Free energy of the Ising model with couplings of both signs on the edge-decorated diamond lattice with two types of bond

The infinite edge-decorated diamond lattice has sites A to F in each cell (x,y,z). With a bare letter meaning cell 0, the bonds of type 1 are the translates of A–B, A–F(0,0,−1), B–C, B–D, C–F(0,−1,0) and D–F; those of type 2 are the translates of B–E(−1,0,0) and E–F. Each site has a spin + or −, and δᵢⱼ is 1 for equal spins and 0 otherwise. The Boltzmann weight has a factor (5/4)^δᵢⱼ for each bond of type 1 and (1/10)^δᵢⱼ for each bond of type 2. Up to a shift of the energy's zero, that is H = −ΣJσᵢσⱼ with βJ₁ = 0.112 and βJ₂ = −1.151. Z sums these weights on a box of N sites with free boundaries. Bound p = lim (ln Z)/N, which is −βf per site.

Bounds are rounded outwards (lower ones down, upper ones up), and the gaps between them come from the printed numbers.

Give the states +, − independent probabilities (3/5, 2/5) on A, C and D; (10/11, 1/11) on B and F; (1/38, 37/38) on E. By Gibbs–Bogoliubov, p is at least any state's entropy plus its mean log weight, here 0.45833 + (32/55) ln(5/4) + 0.03748 ln(1/10), so p ≥ 0.5018.

Order the sites by z, then y, then x, then letter, and write the weight as a product of one factor W per site, which depends on that site and on a few earlier ones, its shield. Summing over the last site turns its W into a number R(shield), and so on backwards, so each site multiplies Z by between min R and max R. Moving a positive factor from some sites in one W to their translates in another leaves p unchanged, and can make R more even. Each site is numbered 0, and its shield 1, 2, … is the first k of its list, but always includes those before the semicolon, with which it interacts.
A: F(0,0,−1); E(−1,0,0), F(0,−1,0), F(1,−1,0), F(1,0,−1), F(0,1,−1), F(2,−1,0), F(2,0,−1), F(−1,0,0), F(1,1,−1)
B: A, E(−1,0,0); F(0,−1,0), F(1,−1,0), F(1,0,−1), F(0,1,−1), F(2,−1,0), F(2,0,−1), F(−1,0,0), F(1,1,−1)
C: B, F(0,−1,0);
D: B; F(1,−1,0), F(1,0,−1), F(0,1,−1), F(2,−1,0), F(2,0,−1), F(−1,0,0), F(1,1,−1), F(−1,2,−1), F(−1,1,−1)
E: D, F(1,−1,0), F(1,0,−1), F(0,1,−1), F(2,−1,0), F(2,0,−1), F(1,1,−1), F(−1,0,0), F(−1,2,−1), F(−1,1,−1)
F: E, D; F(0,1,−1), F(−1,0,0), F(1,−1,0), F(1,1,−1), F(−1,2,−1), F(−1,1,−1), F(0,2,−1), F(0,−1,0)
Shield states are listed up to reversing all spins.

With nothing moved, only the sites that interact with site 0 matter.
A: W = (5/4)^δ₀₁, and R = 5/4 + 1 = 9/4 always.
B: W = (5/4)^δ₀₁ · (1/10)^δ₀₂, so R(++) = 1/8 + 1 = 9/8, R(+−) = 5/4 + 1/10 = 27/20.
C: W = (5/4)^(δ₀₁ + δ₀₂), so R(++) = 25/16 + 1 = 41/16, R(+−) = 2×5/4 = 5/2.
D: W = (5/4)^δ₀₁, and R = 5/4 + 1 = 9/4 always.
E: W = 1, and R = 2 always.
F: W = (5/4)^δ₀₂ · (1/10)^δ₀₁, so R(++) = 1/8 + 1 = 9/8, R(+−) = 1/10 + 5/4 = 27/20.
Hence 9/4 × 9/8 × 5/2 × 9/4 × 2 × 9/8 ≤ e^(6p) ≤ 9/4 × 27/20 × 41/16 × 9/4 × 2 × 27/20, and 0.577 ≤ p ≤ 0.643.

At k = 1, move factors from 1,2 of F to 0,1 of E.
A: W = (5/4)^δ₀₁, and R = 5/4 + 1 = 9/4 always.
B: W = (5/4)^δ₀₁ · (1/10)^δ₀₂, so R(++) = 1/8 + 1 = 9/8, R(+−) = 5/4 + 1/10 = 27/20.
C: W = (5/4)^(δ₀₁ + δ₀₂), so R(++) = 25/16 + 1 = 41/16, R(+−) = 2×5/4 = 5/2.
D: W = (5/4)^δ₀₁, and R = 5/4 + 1 = 9/4 always.
E: W = (5/6)^δ₀₁, and R = 5/6 + 1 = 11/6 always.
F: W = (5/4)^δ₀₂ · (1/10)^δ₀₁ · (6/5)^δ₁₂, and R = 3/20 + 6/5 = 27/20 always.
Hence 9/4 × 9/8 × 5/2 × 9/4 × 11/6 × 27/20 ≤ e^(6p) ≤ 9/4 × 27/20 × 41/16 × 9/4 × 11/6 × 27/20, and 0.593 ≤ p ≤ 0.629.

At k = 2, move factors from 1,2 of B to 0,2 of A and 1,2 of F to 0,1 of E.
A: W = (5/4)^δ₀₁ · (5/6)^δ₀₂, so R(++) = 25/24 + 1 = 49/24, R(+−) = 5/4 + 5/6 = 25/12.
B: W = (5/4)^δ₀₁ · (1/10)^δ₀₂ · (6/5)^δ₁₂, and R = 3/20 + 6/5 = 27/20 always.
C: W = (5/4)^(δ₀₁ + δ₀₂), so R(++) = 25/16 + 1 = 41/16, R(+−) = 2×5/4 = 5/2.
D: W = (5/4)^δ₀₁, and R = 5/4 + 1 = 9/4 always.
E: W = (5/6)^δ₀₁, and R = 5/6 + 1 = 11/6 always.
F: W = (5/4)^δ₀₂ · (1/10)^δ₀₁ · (6/5)^δ₁₂, and R = 3/20 + 6/5 = 27/20 always.
Hence 49/24 × 27/20 × 5/2 × 9/4 × 11/6 × 27/20 ≤ e^(6p) ≤ 25/12 × 27/20 × 41/16 × 9/4 × 11/6 × 27/20, and 0.6078 ≤ p ≤ 0.6154.

At k = 3, move factors from 1,2 of A to 3,0 of E; 1,2 of B to 0,2 of A; 2,3 of B to 0,2 of E; 1,2 of C to 0,3 of B and 1,2 of F to 0,1 of E.
A: W = (5/4)^δ₀₁ · (50/49)^δ₁₂ · (5/6)^δ₀₂, and R = 625/588 + 50/49 = 25/12 always.
B: W = (5/4)^δ₀₁ · (1/10)^δ₀₂ · (6/5)^δ₁₂ · (50/49)^δ₂₃ · (41/40)^δ₀₃, so R(+++) = 123/784 + 60/49 = 1083/784, R(++−) = 3/20 + 123/100 = 69/50, R(+−+) = 41/32 + 1/10 = 221/160, R(+−−) = 125/98 + 41/392 = 541/392.
C: W = (5/4)^(δ₀₁ + δ₀₂) · (40/41)^δ₁₂, and R = 125/82 + 40/41 = 5/2 always.
D: W = (5/4)^δ₀₁, and R = 5/4 + 1 = 9/4 always.
E: W = (49/50)^(δ₀₂ + δ₀₃) · (5/6)^δ₀₁, so R(+++) = 0.80033 + 1 = 1.80033, R(++−) = R(+−+) = 0.81667 + 0.98000 = 1.79667, R(+−−) = 0.83333 + 0.96040 = 1.79373.
F: W = (5/4)^δ₀₂ · (1/10)^δ₀₁ · (6/5)^δ₁₂, and R = 3/20 + 6/5 = 27/20 always.
Hence, rounding outwards, 25/12 × 69/50 × 5/2 × 9/4 × 1.79373 × 27/20 ≤ e^(6p) ≤ 25/12 × 1083/784 × 5/2 × 9/4 × 1.80034 × 27/20, and 0.61127 ≤ p ≤ 0.61206.

Next, arbitrary moved factors are optimized for each side separately, the lower one by a local search. The upper bound is then the Markov entropy decomposition, which replaces the entropy per site by that of a site given its shield. Gaps are relative to Δ = p − 0.4210, the gain over uniformly random states, which is 0.191 at the midpoint of the best bounds.
k | shield states | p ≥ | p ≤ | gap/Δ | time
0 | 9 | 0.583 | 0.643 | 31% | 0.2 s
1 | 9 | 0.595 | 0.629 | 18% | 0.2 s
2 | 12 | 0.6080 | 0.6154 | 3.9% | 0.1 s
3 | 22 | 0.611627 | 0.611703 | 0.040% | 0.2 s
4 | 42 | 0.611634 | 0.611670 | 0.019% | 0.3 s
6 | 162 | 0.6116505 | 0.6116519 | 0.00073% | 0.5 s
8 | 642 | 0.61165076 | 0.61165169 | 0.00049% | 2 s
10 | 2,562 | 0.61165109 | 0.61165135 | 0.00014% | 38 s

The Bethe approximation, 0.61165122, is not excluded by the bounds. At k = 6, the upper bound is 0.643 with nothing moved, no better with one-site factors, 0.6116520 with pairs, no better with triples and 0.6116519 with four-site factors, as with all factors.

The local distribution that attains the k = 10 upper bound has, uncertified, ⟨δᵢⱼ⟩ = 0.556 on type 1 and ⟨δᵢⱼ⟩ = 0.091 on type 2, against 0.582 and 0.112 in the product state. With the weight (1/10)^(δᵢⱼ) changed to w^(δᵢⱼ), w = 50/501 gives p ≤ 0.61159086 and w = 501/5000 gives p ≤ 0.61171195. As p is convex in ln w, with slope (1/3)⟨δᵢⱼ⟩ on type 2, chords to p ≥ 0.61165109 prove 0.09043 ≤ ⟨δᵢⱼ⟩ ≤ 0.09139, averaged over bonds of type 2.